Proving the ground-state spin of an octahedral d⁴ complex as the hopping varies

The cluster has seven orbitals and eight electrons, with model parameters in eV:
- ion A: orbitals xz, yz, xy, z² and x²−y² at ε = −4.4, with z² and x²−y² raised by 1; U = 4, J = 0.8
- ligand L: orbitals z² and x²−y² at ε = 0; no interaction
Each atom has Σ εᵢnᵢ + U Σ nᵢ↑nᵢ↓, plus Kanamori's (U − 5J/2)nᵢnⱼ − 2J Sᵢ·Sⱼ + J(c†ᵢ↑c†ᵢ↓cⱼ↓cⱼ↑ + h.c.) for each pair of its orbitals. The hopping −t Σσ (c†ᵢσ cⱼσ + h.c.) has t = 2.55 for A(z²)–L(z²) and A(x²−y²)–L(x²−y²). Ligand orbitals are named after the d orbitals whose symmetry they share.

Let H(λ) be this Hamiltonian with every hopping multiplied by λ. E(S) is the finite model's lowest energy with eight electrons and total spin S. Which spin is lowest at each point of 1.2 ≤ λ ≤ 2.4?

Lower bounds are rounded down, intervals where the spin is proved are rounded inwards, and those that contain a crossing outwards. Percentages come from the printed intervals.

Values on a grid prove nothing in between, but each E is a minimum of functions linear in λ, and so is concave. It therefore lies above the chord through any two lower bounds, between their points, and below the straight line ⟨H(λ)⟩ of any one trial state, whose slope is that state's hopping energy per unit λ. The lower bounds below come from verified Cholesky factorizations (the numbers of multiplets are 588 for S = 1 and 140 for S = 2; 0.5 s in all), and the lines from the lowest state at each point, rounded upwards.

λ | E(1) ≥ | line above E(1) | E(2) ≥ | line above E(2) | other spins ≥
1.2 | −9.9162 | −1.1713 − 7.2873λ | −11.0663 | −4.671 − 5.3293λ | −8.2346
1.75 | −14.2196 | 0.2412 − 8.2632λ | −14.2232 | −3.5792 − 6.0822λ | −12.5367
1.8 | −14.6343 | 0.3541 − 8.3268λ | −14.5285 | −3.4892 − 6.1329λ | −12.9519
2.4 | −19.8172 | 1.539 − 8.8983λ | −18.3591 | −2.528 − 6.5962λ | −18.1419

The lines above E(1) from λ = 1.8 and 2.4 meet at λ ≈ 2.073316, at a height of −16.9100. The nearest rival chord, under E(2), is at −16.2734 there and clears both ends too, so S = 1 on that whole interval. Between λ = 1.8 and 1.75, the chord under E(2) minus the line 0.3541 − 8.3268λ above E(1) goes from 0.10564 to −0.0054, which gives S = 1 from 1.8 down to 1.753. The points were chosen one at a time, each near the middle of a long stretch that was still open. Using every interval's chords and the lines from its two ends, they decide this much:

point added | proved | share of the range left open
1.2 and 2.4 | S = 2 on (1.2, 1.59); S = 1 on (1.89, 2.4) | 25%
1.8 | S = 2 on (1.2, 1.738); S = 1 on (1.759, 2.4) | 1.8%
1.75 | S = 2 on (1.2, 1.75155); S = 1 on (1.75177, 2.4) | 0.018%

The quintet and the triplet cross somewhere in 1.75155 ≤ λ ≤ 1.75177. At λ = 1.75 their lines' slopes are −6.0822 and −8.2632, so raising λ favours the triplet.